A sum of squares for two coupled anharmonic coordinates

(a) A particle in two dimensions has H = −∇² + V with V = x⁴/2 + y⁴ − x²y/4 (ħ²/2m = 1). E₀ is its lowest energy. Enclose E₀ between a sum of squares and a Gaussian.
(b) As in (a), with V = x⁴ + y⁴ − x²y/4.
(c) As in (a), with V = 9x⁴ + y⁴ − x²y/4.

Bounds are rounded outwards (lower ones down, upper ones up). Gaps and percentages come from the rounded numbers as printed.

(a) For any real vector field W, H = ΣAᵢ†Aᵢ + U with Aᵢ = ∂ᵢ + Wᵢ and U = V + div W − |W|². So E₀ ≥ min U.

W = (2x/3, 2y/3) has div W = 4/3 and |W|² = 4x²/9 + 4y²/9, so
  U = x⁴/2 + y⁴ − x²y/4 − 4x²/9 − 4y²/9 + 4/3
    = (1/2)(x² − y/4 − 4/9)² + (y² − 7/18)² + (29/96)(y − 16/87)² + 3361/3132
and E₀ ≥ 3361/3132 > 1.07.

W = (3x/4, y) has div W = 7/4 and |W|² = 9x²/16 + y², so
  U = x⁴/2 + y⁴ − x²y/4 − 9x²/16 − y² + 7/4
    = (1/2)(x² − y/4 − 9/16)² + (y² − 5/8)² + (7/32)(y − 9/28)² + 33/28
and E₀ ≥ 33/28 > 1.17.

W = (4x/5, y − 1/10) has div W = 9/5 and |W|² = 16x²/25 + y² − y/5 + 1/100, so
  U = x⁴/2 + y⁴ − x²y/4 − 16x²/25 − y² + y/5 + 179/100
    = (1/2)(x² − y/4 − 13/20)² + (y² − 21/40)² + x²/100 + (3/160)(y + 1)² + 411/320
and E₀ ≥ 411/320 > 1.28.

Upper bound. Let ψ² be Gaussian with variances (α, β) and mean (0, y₀), so that its kinetic energy is 1/(4α) + 1/(4β). Here ⟨V⟩ = 3α²/2 + y₀⁴ + 6y₀²β + 3β² − y₀α/4. With α = 2/5, β = 2/5 and y₀ = 0, E₀ ≤ (5/8 + 5/8) + (6/25 + 12/25) = 197/100 = 1.97.

So 1.28 ≤ E₀ ≤ 1.97, a gap of 36% of the zero-point energy (1.90). Numerically (uncertified) E₀ ≈ 1.899. On the same scale the lower bounds 1.07, 1.17 and 1.28 miss it by 44%, 38% and 33%, and the upper by 3.7%.

(b) W = (x, y) has div W = 2 and |W|² = x² + y², so
  U = x⁴ + y⁴ − x²y/4 − x² − y² + 2
    = (x² − y/8 − 1/2)² + (y² − 5/8)² + (15/64)(y − 4/15)² + 1289/960
and E₀ ≥ 1289/960 > 1.34.

W = (x, y − 1/10) has div W = 2 and |W|² = x² + y² − y/5 + 1/100, so
  U = x⁴ + y⁴ − x²y/4 − x² − y² + y/5 + 199/100
    = (x² − y/8 − 1/2)² + (y² − 11/20)² + (27/320)(y + 4/9)² + 341/240
and E₀ ≥ 341/240 > 1.42.

Upper bound. Here ⟨V⟩ = 3α² + y₀⁴ + 6y₀²β + 3β² − y₀α/4. With α = 1/3, β = 1/3 and y₀ = 0, E₀ ≤ (3/4 + 3/4) + (1/3 + 1/3) = 13/6 < 2.17.

So 1.42 ≤ E₀ ≤ 2.17, a gap of 35% of the zero-point energy (2.12). Numerically (uncertified) E₀ ≈ 2.119. On the same scale the lower bounds 1.34 and 1.42 miss it by 37% and 33%, and the upper by 2.4%.

(c) W = (x, y) has div W = 2 and |W|² = x² + y², so
  U = 9x⁴ + y⁴ − x²y/4 − x² − y² + 2
    = 9(x² − y²/72 − 5/72)² + (575/576)(y² − 293/575)² + (1/4)(xy − x/2)² + 3x²/16 + 976/575
and E₀ ≥ 976/575 > 1.69.

W = (2x, y) has div W = 3 and |W|² = 4x² + y², so
  U = 9x⁴ + y⁴ − x²y/4 − 4x² − y² + 3
    = 9(x² − y²/72 − 17/72)² + (575/576)(y² − 61/115)² + (1/4)(xy − x/2)² + 3x²/16 + 51/23
and E₀ ≥ 51/23 > 2.21.

Upper bound. Here ⟨V⟩ = 27α² + y₀⁴ + 6y₀²β + 3β² − y₀α/4. With α = 1/6, β = 1/3 and y₀ = 0, E₀ ≤ (3/2 + 3/4) + (3/4 + 1/3) = 10/3 < 3.34.

So 2.21 ≤ E₀ ≤ 3.34, a gap of 35% of the zero-point energy. Numerically (uncertified) E₀ ≈ 3.266. On the same scale the lower bounds 1.69 and 2.21 miss it by 48% and 32%, and the upper by 2.3%.